9 repelling beads joined by 13 springs

Classical beads a to i move in three dimensions. Each of the springs ab, ad, bc, bi, cd, ce, ch, de, ef, eh, fg, fi, gh has the energy r²/2, and each of the 36 pairs of beads adds 1/r, r being their distance. Springs can cross. Enclose the lowest energy E₀.

Bounds are rounded outwards (lower ones down, upper ones up), the best c down, and energies in other dimensions up. Gaps come from the printed bounds.

For any w > 0, 1/r ≥ m(w) − wr²/2 with m = (3/2)w^(1/3), and equality at w = 1/r³. Giving each pair a weight w leaves Σ m(w) plus a quadratic form in the positions, with the matrix Ω = L − L(w), where L is the springs' graph Laplacian and L(w) that of the weights. So Ω ⪰ 0 proves E₀ ≥ Σ m(w).

Equal weights. The degrees are 2, 3, 4, 3, 4, 3, 2, 3, 2, and det(λ − L) = λ(λ⁴ − 13λ³ + 58λ² − 102λ + 55)(λ⁴ − 13λ³ + 58λ² − 104λ + 63). Its lowest nonzero root, 0.9548, must cover the eigenvalue 9w of L(w), so w = 0.106 (rounded down) and E₀ ≥ 25.55.

Paths. There are 13, 16, 6, 1 pairs at graph distances D = 1, 2, 3, 4. Try w = c/D³. By Cauchy–Schwarz a pair's r² is at most D times the sum of r² along a shortest path, so it loads each spring there by c/D², shared equally among such paths. The loads, divided by c, are
bc ef: 1 + 4/4 + (3/2)/9 + (1/5)/16 = 2.1792
bi fi: 1 + 3/4 + 2/9 + (1/5)/16 = 1.9847
ch de: 1 + (5/2)/4 + (11/6)/9 + (2/5)/16 = 1.8537
ad gh: 1 + 2/4 + (3/2)/9 + (3/5)/16 = 1.7042
ab fg: 1 + 2/4 + (7/6)/9 + (2/5)/16 = 1.6546
ce: 1 + 2/4 = 1.5
cd eh: 1 + (3/2)/4 + 1/9 + (1/5)/16 = 1.4986
Loads up to 1 keep Ω ⪰ 0, so c ≈ 0.4589. The unrounded c gives m ≈ 1.15699, 0.57849, 0.38566, 0.28925 and E₀ ≥ 26.89. Testing Ω directly allows c = 0.614, for 29.64.

Free weights. E is convex in the Gram matrix of the beads, so its minimum in 8 dimensions is easy to find, and its unrounded distances give the best w, here rounded down.
pairs | D | r | w | m
ab fg | 1 | 1.239 | 0.526 | 1.2108
ad gh | 1 | 1.233 | 0.533 | 1.2162
bc ef | 1 | 1.403 | 0.362 | 1.0690
bi fi | 1 | 1.339 | 0.416 | 1.1198
cd eh | 1 | 1.093 | 0.765 | 1.3719
ce | 1 | 0.999 | 1 | 1.5000
ch de | 1 | 1.336 | 0.419 | 1.1224
ac eg | 2 | 1.794 | 0.173 | 0.8358
ae cg | 2 | 2.300 | 0.0821 | 0.6519
ai gi | 2 | 2.468 | 0.0665 | 0.6077
bd fh | 2 | 1.634 | 0.229 | 0.9177
be cf | 2 | 1.915 | 0.142 | 0.7826
bf | 2 | 2.139 | 0.102 | 0.7008
bh df | 2 | 2.521 | 0.0624 | 0.5950
ci ei | 2 | 2.061 | 0.114 | 0.7273
dh | 2 | 2.148 | 0.1 | 0.6962
af bg | 3 | 3.055 | 0.035 | 0.4907
ah dg | 3 | 3.088 | 0.0339 | 0.4855
di hi | 3 | 2.534 | 0.0614 | 0.5918
ag | 4 | 3.887 | 0.017 | 0.3857
Ω has the diagonal 0.534, 1.126, 0.943, 0.796, 0.943, 1.126, 0.534, 0.796, 0.684, and exact elimination finds only the positive pivots 0.534, 0.704, 0.554, 0.258, 0.198, 0.04, 0.01, 0.001. So E₀ ≥ 30.874. Weights of 14 digits (<0.01 s) give 30.888815, and with the best of 150 descents in 3D,
30.888815 ≤ E₀ ≤ 30.888816.

Relative to the upper bound, the gap is 17% with equal weights, 13% with paths, 4.0% with the best c and under 0.0001% with free weights. The relaxed optimum spans 3 dimensions (numerically), with Σx² = 11.8, 4.97, 0.803 along its principal axes. The best energies found in 1D (39.4566) and in 2D (31.2117) obey the same bound.